Casimir inequalities for a spin-1 Heisenberg strip with three sites, two pentagons and one hexagon per cell

Each cell n ∈ ℤ has spins aₙ, bₙ and cₙ of length 1 (ħ = 1), and

H = Σₙ [2 (aₙ·bₙ + aₙ·cₙ + aₙ·bₙ₊₁ + cₙ·aₙ₊₂) + 3 bₙ·cₙ₊₁].

Bound the ground-state energy per cell, e, in exact rationals by adding angular momenta.

Bounds are rounded outwards (lower ones down, upper ones up), but a fraction's decimal after ≈ is rounded to the nearest. The gap and percentages come from the printed bounds.

Averaged over n, let x = ⟨aₙ·bₙ⟩, y = ⟨aₙ·cₙ⟩, z = ⟨aₙ·bₙ₊₁⟩, u = ⟨bₙ·cₙ₊₁⟩ and v = ⟨cₙ·aₙ₊₂⟩, so that e = 2x + 2y + 2z + 3u + 2v. A block here is two groups of spins, with one coupling inside each and one between them. The pairs in a group of total length A add up to [A(A + 1) − Σs(s + 1)]/2, and groups of lengths A ≥ B have a scalar product in [−B(A + 1), AB]. A block's lowest level is a linear inequality on the means, and a linear program combines these.

Single bonds give x ≥ −2, y ≥ −2, z ≥ −2, u ≥ −2 and v ≥ −2, so e ≥ −4 − 4 − 4 − 6 − 4 = −22.

Blocks of three spins:
- a₁·(b₁ + b₂) ≥ −1×(2 + 1), so x + z ≥ −3 (the last optimum had −4).
- b₁·(a₁ + c₂) ≥ −1×(2 + 1), so x + u ≥ −3 (was −4).
- c₁·(a₁ + a₃) ≥ −1×(2 + 1), so y + v ≥ −3 (was −4).
- b₂·(a₁ + c₃) ≥ −1×(2 + 1), so z + u ≥ −3 (was −4).
Then e = (1/2)(x + z) + (3/2)(x + u) + 2(y + v) + (3/2)(z + u) ≥ −3/2 − 9/2 − 6 − 9/2 = −33/2 = −16.5. An optimal point is x = −3/2, y = −3/2, z = −3/2, u = −3/2, v = −3/2.

Blocks of four spins:
- a₁·(b₁ + c₁ + b₂) ≥ −1×(3 + 1), so x + y + z ≥ −4 (was −9/2).
- b₂·(a₁ + a₂ + c₃) ≥ −1×(3 + 1), so x + z + u ≥ −4 (was −9/2).
- a₃·(c₁ + b₃ + b₄) ≥ −1×(3 + 1), so x + z + v ≥ −4 (was −9/2).
- c₂·(b₁ + a₂ + a₄) ≥ −1×(3 + 1), so y + u + v ≥ −4 (was −9/2).
Then e = (1/3)(x + y + z) + (4/3)(x + z + u) + (1/3)(x + z + v) + (5/3)(y + u + v) ≥ −4/3 − 16/3 − 4/3 − 20/3 = −44/3 ≈ −14.6667. An optimal point is x = −4/3, y = −4/3, z = −4/3, u = −4/3, v = −4/3.

Blocks of five spins:
- a₃·(c₁ + b₃ + c₃ + b₄) ≥ −1×(4 + 1), so x + y + z + v ≥ −5 (was −16/3).
Then e = (1/2)(x + y + z + v) + (3/2)(x + z + u) + (3/2)(y + u + v) ≥ −5/2 − 6 − 6 = −29/2 = −14.5. An optimal point is x = −1, y = −1, z = −3/2, u = −3/2, v = −3/2. Such blocks of six gain nothing in x, y, z, u and v alone.

Bring in the uncoupled p = ⟨bₙ·aₙ₊₁⟩, q = ⟨aₙ·aₙ₊₂⟩ and r = ⟨bₙ·aₙ₊₃⟩, which must cancel in the end:
- With a₁ + a₂ + b₂ of length 0, 1, 2 or 3, −a₃·(a₁ + a₂ + b₂) + a₁·a₂ + a₁·b₂ + a₂·b₂ is at least 0 − 3 = −3, −1 − 2 = −3, −2 + 0 = −2 or −3 + 3 = 0, so x + z − p − q ≥ −3.
- With b₁ + a₂ + a₄ of length 0, 1, 2 or 3, 3 c₂·(b₁ + a₂ + a₄) + b₁·a₂ + b₁·a₄ + a₂·a₄ is at least 0 − 3 = −3, −6 − 2 = −8, −9 + 0 = −9 or −12 + 3 = −9, so 3y + 3u + 3v + p + q + r ≥ −9.
- b₁·a₄ ≤ 1×1, so r ≤ 1.
Then e = (1/5)(x + y + z + v) + (6/5)(x + z + u) + (3/5)(x + z − p − q) + (3/5)(3y + 3u + 3v + p + q + r) − (3/5)r ≥ −1 − 24/5 − 9/5 − 27/5 − 3/5 = −68/5 = −13.6. An optimal point is x = −1, y = −6/5, z = −9/5, u = −6/5, v = −1, p = −1/5, q = 2/5, r = 1.

All two-group blocks of up to six among nine consecutive spins (ordered a₁, b₁, c₁, a₂, …), with 24 unknowns, give e ≥ −12.9421 from 20 inequalities, a separate certificate that is not printed. The uncoupled p, q and r were picked with hindsight, by trying subsets of the means in this program's certificate.

From above, take products of blocks in which two groups at full length are coupled to their least total spin. The projection theorem gives the moments, and a bond between blocks has their product. Periods of 1, 2 and 3 cells were searched.
- Single spins, repeated every two cells: point a₁, b₂, c₂ up and b₁, c₁, a₂ down. Then x = −1, y = −1, z = 1, u = −1 and v = −1, so e ≤ −7.
- Pairs: nothing lower was found.
- Up to five spins, repeated every two cells: couple a₁ + c₂ (spin 2) with b₁ to total spin 1, pointing up, so that, for example, ⟨a₁·b₁⟩ = −3/2, ⟨aᶻ₁⟩ = 3/4 and ⟨bᶻ₁⟩ = −1/2; likewise a₂ + c₃ with b₂, pointing down. Then x = −3/2, y = −9/16, z = 3/8, u = −3/2 and v = −9/16, so e ≤ −9.

Numerically, locally translation-invariant density matrices on 7 spins certify e ≥ −14.420 (0.5 s for the best cluster tried), and a matrix-product state of bond dimension 32 certifies e ≤ −11.030 (2 s). The gap between the rational bounds −12.9421 (from all two-group blocks) and −9 is 3.94, about 36% of |e| ≈ 11.030.

The matrix-product state has x = −0.8970, y = −0.4531, z = −1.0839, u = −1.3099, v = −1.1166, p = 0.0006, q = 0.0685 and r = 0.7017 (uncertified). Its excess over −68/5, which includes its own error, is the sum of each inequality's slack times its multiplier:

inequality | slack | multiplier | product
x + y + z + v ≥ −5 | 1.4494 | 1/5 | 0.2899
x + z + u ≥ −4 | 0.7092 | 6/5 | 0.8510
x + z − p − q ≥ −3 | 0.9500 | 3/5 | 0.5700
3y + 3u + 3v + p + q + r ≥ −9 | 1.1320 | 3/5 | 0.6792
r ≤ 1 | 0.2983 | 3/5 | 0.1790

These products, from the rounded means, add up to 2.5691.

With coupling J on the x, y, z and v bonds, e = Jx + Jy + Jz + 3u + Jv. Leaving out the uncoupled pairs, the inequalities above give:

J | optimal x, y, z, u, v | e ≥
0 to 3/2 | −1, −1, −1, −2, −1 | −6 − 4J
3/2 to 12 | −1, −1, −3/2, −3/2, −3/2 | −9/2 − 5J